Enclosing the natural occupation numbers of HNSe

HNSe lies in the yz plane, with z pointing from N to Se and H on the +y side. It has N–H = 1.03 Å, N–Se = 1.72 Å and ∠HNSe = 108°. Ĥ is the Coulomb Hamiltonian of 8 electrons (34 more are frozen) in 8 orbitals: 14a′² 15a′² 5a″² 16a′² of Hartree–Fock (RHF) in cc-pVDZ, and the span of their 4 most occupied MP2 natural virtuals. Its rounded integrals define a finite-basis problem, not the continuum one. Energies are in mEh, with totals counted from E(RHF) = −2454.755 Eh. The Fock levels are 14a′ −609 (56% on N), 15a′ −501 (61% on N), 5a″ −429 (52% on Se), 16a′ −333 (86% on Se), 6a″ 63 (53% on N), 17a′ 358 (59% on Se), 18a′ 702 and 19a′ 837. Percentages are uncertified weights of orbitals on atoms and, below, of vectors in excitations i → a of the RHF determinant (only the largest are listed).

ψ is the lowest of 924 ¹A′ states (in Cs), and n₁ ≥ … ≥ n₈ are the eigenvalues of its spin-summed one-electron density matrix. Given sharp floors L under its energy and β under the next level, bound them from the energies E and occupations of trial states φ: configuration interaction truncated by excitation rank. Bounds are rounded outwards. Widths are taken from the printed bounds; other table entries, intermediate steps and diagnostics use unrounded values.

As an exception, sums of occupations come from their rounded bounds. The margin (±) from Weyl's inequality is rounded up.

The second ¹A′ level (62% 16a′² → 6a″²), rounded down, is β = 108. A verified Cholesky factorization of Ĥ − β plus a rank-one term proves that only ψ lies below it (this step needs the whole matrix, and is not timed below). A converged Temple bound gives L ≈ −104.1074. By Eckart, the angle between φ and ψ has sin²θ ≤ (E − L)/(β − L). Half of any orbital's occupation is a probability, sin²α, and no measurement separates two states by more than their angle, so α moves by at most θ. By min–max this holds for each n_k.

CISD lies 7.2034 above L, so θ ≤ arcsin √(7.2034/212.107) ≈ 0.1854. Its n₅ = 0.0992 has α = 0.2246, so ψ's lies between 2 sin²(0.2246 − θ) and 2 sin²(0.2246 + θ), in [0.003, 0.318]. Its n₄ = 1.9070 has α = 1.3534, so ψ's lies between 2 sin²(1.3534 − θ) and 2 sin²(1.3534 + θ), in [1.692, 1.998]. Weyl's inequality with the trace distance gives only n₅ = 0.0992 ± 0.369, which does not even prove it positive. The last column divides by the uncertified true n₅ = 0.121.
φ | dimension | ms to find φ | E − L | θ ≤ | true θ (uncertified) | n₄ of φ | of ψ | n₅ of φ | of ψ | width/n₅
RHF | 1 | <0.1 | 104 | 0.777 | 0.30 | 2 | [1.018, 2] | 0 | [0, 0.982] | 8.1
CISD | 87 | 0.4 | 7.20 | 0.186 | 0.061 | 1.9070 | [1.692, 1.998] | 0.0992 | [0.003, 0.318] | 2.6
CISDT | 299 | 3 | 6.49 | 0.176 | 0.056 | 1.9059 | [1.704, 1.997] | 0.1020 | [0.005, 0.309] | 2.5
CISDTQ | 625 | 15 | 0.169 | 0.0283 | 0.0071 | 1.8881 | [1.860, 1.913] | 0.1204 | [0.094, 0.149] | 0.45
CISDTQ5 | 837 | 38 | 0.0992 | 0.0217 | 0.0052 | 1.8879 | [1.867, 1.907] | 0.1206 | [0.100, 0.143] | 0.36
CISDTQ56 | 913 | 52 | 0.000818 | 0.00197 | 0.00041 | 1.8875 | [1.8857, 1.8894] | 0.1210 | [0.1190, 0.1229] | 0.032

With CISDTQ56's θ ≤ 0.00197:
occupation | φ's natural orbital | in φ | α | in ψ
n₁ | 54% 16a′ | 1.9930 | 1.5115 | [1.99249, 1.99343]
n₂ | 65% 14a′ | 1.9766 | 1.4623 | [1.9757, 1.9775]
n₃ | 81% 15a′ | 1.9629 | 1.4342 | [1.9618, 1.9640]
n₄ | 100% 5a″ | 1.8875 | 1.3314 | [1.8857, 1.8894]
n₅ | 100% 6a″ | 0.1210 | 0.2485 | [0.1190, 0.1229]
n₆ | 97% 17a′ | 0.0345 | 0.1317 | [0.0334, 0.0356]
n₇ | 95% 19a′ | 0.0163 | 0.0905 | [0.0156, 0.0171]
n₈ | 95% 18a′ | 0.0082 | 0.0641 | [0.0077, 0.0088]

The weak occupations, from n₅ on, add up to [0.1757, 0.1844], while 8 less the others gives [0.1756, 0.1844]. Between 0.02 and 1.98, a common rule for choosing active orbitals, lie n₂ to n₆, and provably no others. Lowering L by 0.1 would widen n₅ to [0.101, 0.143], by 1 to [0.064, 0.195] and by 10 to [0.002, 0.398].

Varying ∠HNSe, with new orbitals, CISDTQ56 gives:
∠HNSe | E − L | β − L | θ ≤ | n₄ of φ | of ψ | n₅ of φ | of ψ
90° | 0.000594 | 235 | 0.00159 | 1.8906 (5a″) | [1.8891, 1.8921] | 0.1171 (6a″) | [0.1156, 0.1187]
108° | 0.000818 | 212 | 0.00197 | 1.8875 (5a″) | [1.8857, 1.8894] | 0.1210 (6a″) | [0.1190, 0.1229]
120° | 0.000927 | 189 | 0.00222 | 1.8861 (5a″) | [1.8840, 1.8882] | 0.1237 (6a″) | [0.1215, 0.1259]
140° | 0.000913 | 145 | 0.00251 | 1.8851 (5a″) | [1.8827, 1.8874] | 0.1289 (6a″) | [0.1264, 0.1315]
160° | 0.000660 | 106 | 0.00250 | 1.8858 (5a″) | [1.8834, 1.8881] | 0.1366 (6a″) | [0.1340, 0.1392]